Replacing the long-range repulsion in the anion of maleimide by a short-range lower bound

The neutral parent is C₄H₃NO₂, with the SMILES O=C1C=CC(=O)N1. Its seven heavy atoms, numbered in that order, have one π orbital each, and the seven bonds are 1–2–3–4–5–6, 2–7 and 5–7. The Hamiltonian is H = −t Σ hᵢⱼ + Σ εᵢnᵢ + U Σ nᵢ↑nᵢ↓ + Σ Vᵢⱼ(nᵢ − zᵢ)(nⱼ − zⱼ), where hᵢⱼ = Σσ (c†ᵢσ cⱼσ + h.c.) hops along a bond. Here t = 2.4 eV and U = 11.26 eV. The site energy εᵢ is −4 eV on oxygens 1 and 6, −10 eV on nitrogen 7, and 0 elsewhere. The core charge zᵢ is 2 on atom 7, and 1 elsewhere. The geometry is idealized as flat, with bonds of 1.4 Å, regular rings and radial bonds from the rings. The last sum has each pair of atoms once. At r Å apart, Vᵢⱼ is Ohno's form U/√(1 + (Ur/14.4)²) rounded to 0.01 eV, which at the shortest distances gives 7.59 eV at 1.40 Å, 5.54 eV at 2.265 Å and 5.14 eV at 2.49 Å.

E₀ is the lowest energy of this finite Pariser–Parr–Pople model with nine π electrons. How much of the repulsion can a short-range model keep, while staying below it as an operator?

Bounds are rounded outwards (lower ones down, upper ones up), and the uniform repulsion W is rounded down. Errors come from the printed numbers.

Up to one-body terms the repulsion is ½Σᵢⱼ Vᵢⱼnᵢnⱼ, with Vᵢᵢ = U. Its rows for inequivalent atoms are:
atom 1: 11.26, 7.59, 5.14, 3.75, 3.75, 2.83, 5.14
atom 2: 7.59, 11.26, 7.59, 5.54, 5.54, 3.75, 7.59
atom 3: 5.14, 7.59, 11.26, 7.59, 5.54, 3.75, 5.54
atom 7: 5.14, 7.59, 5.54, 5.54, 7.59, 5.14, 11.26

Put xᵢ = nᵢ − ρᵢ, with ρ = (1.72, 0.86, 1.12, 1.12, 0.86, 1.72, 1.6) rounded from the symmetry-averaged density of H's numerical ground state, so that Σxᵢ = 0; all eigenvalues below are on such neutral vectors. If V − W is positive semidefinite on them, dropping ½x·(V − W)x can only lower the energy. This is Onsager's argument, and it leaves the repulsion W and a one-body potential. The simpler model's ground state, tried in the full H, also gives an upper bound. A uniform on-site W can be as large as V's least eigenvalue, 2.159 eV, whose charge pattern is (0.15, −0.56, 0.16, 0.16, −0.56, 0.15, 0.52). With W = 2.15 eV, the dropped term's mean in H's numerical ground state is spread over V's eigenvectors as follows.

eigenvalue v | ⟨x²⟩ along it | ½(v − 2.15)⟨x²⟩
2.159 | 0.6190 | 0.003
2.166 | 0.7122 | 0.006
3.840 | 0.4447 | 0.376
5.666 | 0.2713 | 0.477
7.853 | 0.2020 | 0.576
11.814 | 0.1490 | 0.720

A small semidefinite program then chooses, for each of two ranges, a W that is positive semidefinite on neutral vectors and makes that mean nearly least, and V − W ⪰ 0 is checked exactly after rounding. The table has one entry of each symmetry class where some W isn't 0.

atom or pair | V | W on-site | W up to one bond
1 | 11.26 | 5.42 | 5.33
2 | 11.26 | 0.52 | 4.22
3 | 11.26 | 2.77 | 5.16
7 | 11.26 | 4.14 | 5.26
1–2 | 7.59 | 0 | 1.70
2–3 | 7.59 | 0 | 1.09
2–7 | 7.59 | 0 | 1.71
3–4 | 7.59 | 0 | 2.13

Each interacting model's energy is certified by Cholesky factorization in every spin sector, in about 0.06 s. The best determinant found gives −24.989 eV, which is 0.394 eV above the last row's upper bound. Errors are measured from that bound, as shares of this correlation energy.

W | largest eigenvalue of V − W | dropped term's mean in H's state | Σ⟨nᵢ↑nᵢ↓⟩ in the simpler model | E₀ ≥ | E₀ ≤ | lower bound's error
none (Hartree) | 11.81 | 4.735 | 2.94 | −30.835 | −24.303 | 1384%
uniform on-site | 9.66 | 2.158 | 2.90 | −27.818 | −25.006 | 618%
on-site | 8.87 | 1.631 | 2.95 | −27.205 | −25.131 | 462%
up to one bond | 5.21 | 0.691 | 2.91 | −26.121 | −25.328 | 187%
all of V | 0.00 | 0.000 | 2.93 | −25.384 | −25.383 | –

Cutting V off in the fluctuations x, while keeping the one-body potential, isn't safe. Taking U alone or U and the bonds' Vᵢⱼ as W leaves least eigenvalues of −9.10 and −9.92 eV in V − W, and gives energies of about −18.551 and −26.516 eV, the first of which is above E₀.